Bosons at fillings 1/2, 3 and 10 of the lowest Landau level, above a metal gate and a contact force

Spinless bosons on the infinite plane are confined to the lowest Landau level, with ν particles per flux quantum. Lengths are in magnetic lengths. A metal plane at distance 4 gives each charge an opposite image. The pair potential is v(r) = 5 × (1/r − 1/√(r² + 64)), with transform v̂(k) = 5 × 2π(1 − exp(−8k))/k. A contact force adds the pseudopotential V₀ = 1. We bound ε, the least interaction energy per particle less the uniform mean field, in this projected model.

Bounds are rounded outwards: lower ones and their terms down, and upper ones (the trial states' energies) up. Gaps and percentages come from the printed numbers.

The guiding centres Rⱼ have a structure factor s = ⟨|Σⱼ exp(ik·Rⱼ)|²⟩/N ≥ 0, averaged over angles and without the mean density's peak. Write x = k² and [f] = ∫s f exp(−x/2) dx. A particle has on average aₘ = 2ν − 2(−1)ᵐ + [Lₘ] ≥ 0 partners of relative angular momentum m, with Laguerre's Lₘ(x). The statistics make aₘ = 0 for odd m. With U = 1 + v̂/(4π), ε = ε₀ + [U]/2, where ε₀ = −½∫U exp(−x/2) dx = −3.826, rounded down. Since s ≥ 0, any W ≤ U has [W] ≤ [U]. A certificate is a W whose moment the constraints bound from below. Interval arithmetic proves each inequality for all x > 0.

ν = 1/2.
W = 2.72L₀ + 0.16L₁ = 2.88 − 0.16x ≤ U

x | 0.5 | 1 | 2 | 4 | 7 | 10 | 15
U | 4.523 | 3.499 | 2.768 | 2.250 | 1.945 | 1.791 | 1.645
W | 2.800 | 2.720 | 2.560 | 2.240 | 1.760 | 1.280 | 0.480

So [W] = 5.12 − 5.76ν + 2.72a₀, and ε ≥ −3.826 + 1.120 = −2.706.

ν = 3.
W = −0.35L₁ + 0.05L₃ = −0.3 + 0.2x + 0.15x²/2 − 0.05x³/6 ≤ U

x | 0.5 | 1 | 2 | 4 | 7.4 | 10 | 15
U | 4.523 | 3.499 | 2.768 | 2.250 | 1.919 | 1.791 | 1.645
W | −0.182 | −0.033 | 0.333 | 1.167 | 1.910 | 0.867 | −8.550

So [W] = 0.6 + 0.6ν, and ε ≥ −3.826 + 1.200 = −2.626.

ν = 10. Use the same certificate.

So [W] = 0.6 + 0.6ν, and ε ≥ −3.826 + 3.300 = −0.526.

From above, a condensate with one vortex in each cell of area 2π has ε = νΣU(G²) exp(−G²/2), over nonzero reciprocal vectors. The triangular lattice's first shells, of six each, have G² = 4π/√3 times 1, 3 and 4, where U = 1.928, 1.536 and 1.464. The table sums all shells, unrounded.

State | ν = 1/2 | ν = 3 | ν = 10
triangular vortex lattice | 0.16 | 0.93 | 3.08
square vortex lattice | 0.18 | 1.08 | 3.59

Optimized lower bounds follow, first from the pair constraints up to a given m, and last with one group of them left out.

Constraints | ν = 1/2 | ν = 3 | ν = 10 | Time
s ≥ 0 alone | −3.83 | −3.83 | −3.83 | –
m ≤ 1 | −2.71 | −3.83 | −3.83 | 0.03 s
m ≤ 3 | −2.71 | −2.62 | −0.51 | 0.03 s
m ≤ 5 | −2.69 | −2.54 | −0.39 | 0.04 s
m ≤ 7 | −2.69 | −2.54 | −0.39 | 0.05 s
m ≤ 11 | −2.68 | −2.52 | −0.37 | 0.08 s
m ≤ 15 | −2.68 | −2.52 | −0.37 | 0.1 s
m ≤ 19 | −2.68 | −2.52 | −0.37 | 0.1 s
m ≤ 19 without the statistics' zeros | −2.70 | −3.83 | −3.83 | –
m ≤ 19 without aₘ ≥ 0 | −3.37 | −2.60 | −0.45 | –

With gaps relative to |ε₀|:
At ν = 1/2, −2.68 ≤ ε ≤ 0.16 (74%).
At ν = 3, −2.52 ≤ ε ≤ 0.93 (90%).
At ν = 10, −0.37 ≤ ε ≤ 3.08 (90%).

The first amplitudes at the relaxations' optima are uncertified, and 0 means under 0.0005.

m | 0 | 2 | 4 | 6
pseudopotential Vₘ | 4.82 | 1.09 | 0.664 | 0.476
ν = 1/2: aₘ with pair constraints | 0 | 1.58 | 5.18 | 0
in the best trial state | 1.16 | 3.07 | 0 | 4.29
ν = 3: aₘ with pair constraints | 5.35 | 19.71 | 0 | 20.59
in the best trial state | 6.96 | 18.39 | 0 | 25.71
ν = 10: aₘ with pair constraints | 21.58 | 62.65 | 0 | 80.25
in the best trial state | 23.19 | 61.31 | 0 | 85.71